Josephson array at offset charge 1/2 on the lattice of corner-sharing octahedra: moment bootstrap

On the infinite lattice of corner-sharing octahedra (the anion sites of a cubic perovskite), each site has a phase θ and an integer charge n = −i∂/∂θ. A site has 8 neighbours. With ν = n − 1/2 and θ_ij = θ_i − θ_j,
H = ½ Σ ν_i² − 0.1 Σ_⟨ij⟩ cos θ_ij.
Bound the ground-state energy per site, e.

Bounds and proved ranges are rounded outwards (lower ends down, upper ends up). Gaps come from the rounded bounds.

A first lower bound is an uncertainty relation. Let C + iS = 0.1 Σ_j exp i(θ − θ_j) around a site, so that C² + S² ≤ 0.64. For A = ν − i(0.6)S, A†A ≥ 0 reads ν² ≥ 0.6C − 0.36S². A site's energy is at least ½ν² − ½C ≥ 0.18C² − 0.2C − 0.1152, so e ≥ −0.171. Using instead ν² ≥ 1/4 and C ≤ 0.8 gives −0.275.

Trial states give the upper bounds −0.0177 from a mean-field product with ⟨n⟩ = 0.50 and |⟨exp iθ⟩| = 0.68; −0.0194 from a product of clusters of 4 sites.

The bootstrap works with the moments of a large periodic lattice's ground state, which stays a ground state when averaged over the space group, complex conjugation, the global phase and (θ, ν) → (−θ, −ν). Let 1 be a neighbour of site 0, with a prime for another such neighbour, and average over the choices. Products are Weyl-ordered. Then
e = ½⟨ν²⟩ − 0.4⟨cos(θ₀ − θ₁)⟩.
Minimizing this under constraints that the ground state obeys gives a lower bound. For any operators O, the matrix ⟨O†O′⟩ is positive (positivity), and ⟨[H, O]⟩ = 0 (stationarity). As no O can lower the energy, the matrix G(O, O′) = ½⟨O†[H, O′] + O′†[H, O]⟩ is positive too (stability). For example,
⟨[H, ν₀ exp i(θ₀ − θ₁)]⟩ = −0.05 − 0.35⟨cos(θ₁ − θ₁′)⟩ − ⟨ν₀ν₁ cos(θ₀ − θ₁)⟩ + ⟨ν₀² cos(θ₀ − θ₁)⟩ + 0.05⟨cos(2θ₀ − 2θ₁)⟩ + 0.35⟨cos(2θ₀ − θ₁ − θ₁′)⟩ = 0
G(ν, ν) = 0.4⟨cos(θ₀ − θ₁)⟩
G(exp(iθ), exp(iθ)) = 1/2
G(ν exp(iθ), ν exp(iθ)) = 1/8 + (3/2)⟨ν²⟩ + 0.4⟨cos(θ₀ − θ₁)⟩
G(exp(iθ), ν exp(iθ)) = 1/4 + ⟨ν²⟩

The first rung is positivity for the operators 1, ν₀, and ν_j and exp ±iθ_0j for the 8 neighbours j of site 0. Later rungs add stationarity and stability, which grow with the moments in use, and these groups of operators (not counting any that the first rung has):
phases (9 operators): exp iθ within one step
doubles (16 operators): exp 2iθ_ij on bonds at site 0
kicks (50 operators): exp iθ_i times 1, ν_i, ν_j or exp iθ_ij on the same bonds
currents (32 operators): ν_i exp ±iθ_ij there
integers: ⟨O†N(N − 1)O′⟩ is positive for phase factors O, as N = n₀ or n₀ + n_j is a whole number
Each dual certificate is checked in interval arithmetic. Its residual is controlled by a priori bounds from ⟨ν²⟩ ≤ 1.1, which holds because e is at most the energy of n = 0.

Each row keeps the earlier constraints. Where there was a choice, the first column shows the gap that each candidate would leave, and the best was taken. Gaps to −0.0194 are relative to the best trial state's gain over the state n = 0, which is 1/8 + 0.0194 = 0.1444.
gap if added | added | moments | largest matrix | e ≥ | gap | seconds (other candidates excluded)
– | first rung | 17 | 26 | −0.1168 | 67% | 0.02
phases 67%, doubles 51%, kicks 37%, currents 37%, integers 61%, stationarity 67%, stability 67% | kicks | 55 | 50 | −0.0725 | 37% | 0.06
phases 37%, doubles 37%, currents 37%, integers 29%, stationarity 36%, stability 37% | integers | 140 | 50 | −0.0609 | 29% | 0.09
phases 29%, doubles 29%, currents 21%, stationarity 27%, stability 27% | currents | 145 | 58 | −0.0499 | 21% | 0.1
phases 21%, doubles 20%, stationarity 20%, stability 21% | doubles | 151 | 74 | −0.0486 | 20% | 0.2
phases 20%, stationarity 20%, stability 20% | stationarity | 151 | 74 | −0.0484 | 20% | 0.2
phases 20%, stability 18% | stability | 433 | 74 | −0.0460 | 18% | 1
– | phases | 433 | 74 | −0.0460 | 18% | 1
The last rung has 43 stationarity equations. Its gap is 32% without integers, 24% without currents, 20% without stationarity, 20% without stability, 19% without doubles and still 18% without phases or without kicks.

Some optimal moments of the first and last rungs follow. They are uncertified, and quantities at an optimum use their unrounded values. Extremizing a moment on the last rung, with the energy held below the best trial state's, proves a range for it. A dash marks a first-rung moment that isn't in e.
moment | first rung | last rung | proved range
⟨ν²⟩ | 0.16 | 0.31 | 0.27 to 0.41
⟨cos(θ₀ − θ₁)⟩ | 0.49 | 0.50 | 0.39 to 0.56
⟨ν₀ν₁⟩ | – | −0.03 | −0.09 to 0.07
⟨cos(2θ₀ − 2θ₁)⟩ | – | 0.05 | −0.03 to 0.11
At the last optimum, G(exp(iθ), ν exp(iθ))² ≤ G(exp(iθ), exp(iθ)) G(ν exp(iθ), ν exp(iθ)) reads 0.558² ≤ 0.500 × 0.787. In all, −0.0460 ≤ e ≤ −0.0194. Fitted to the last rung's moments, the operator A ≈ ν₀ − 0.14i Σ_j sin θ_0j + 0.022i Σ_j sin 2θ_0j has ⟨A†A⟩ = 0.030 before rounding, against 0.31 for its first term alone, so its square is a nearly tight constraint.

With kicks, integers, currents, doubles and stationarity added, at other Josephson couplings:
factor | e ≥ | trial state's e | ⟨ν²⟩
1/4 | 0.0886 | 0.0971 | 0.249 to 0.282
1/2 | 0.047 | 0.064 | 0.249 to 0.323
2 | −0.279 | −0.227 | 0.36 to 0.65
4 | −0.825 | −0.772 | 0.62 to 0.91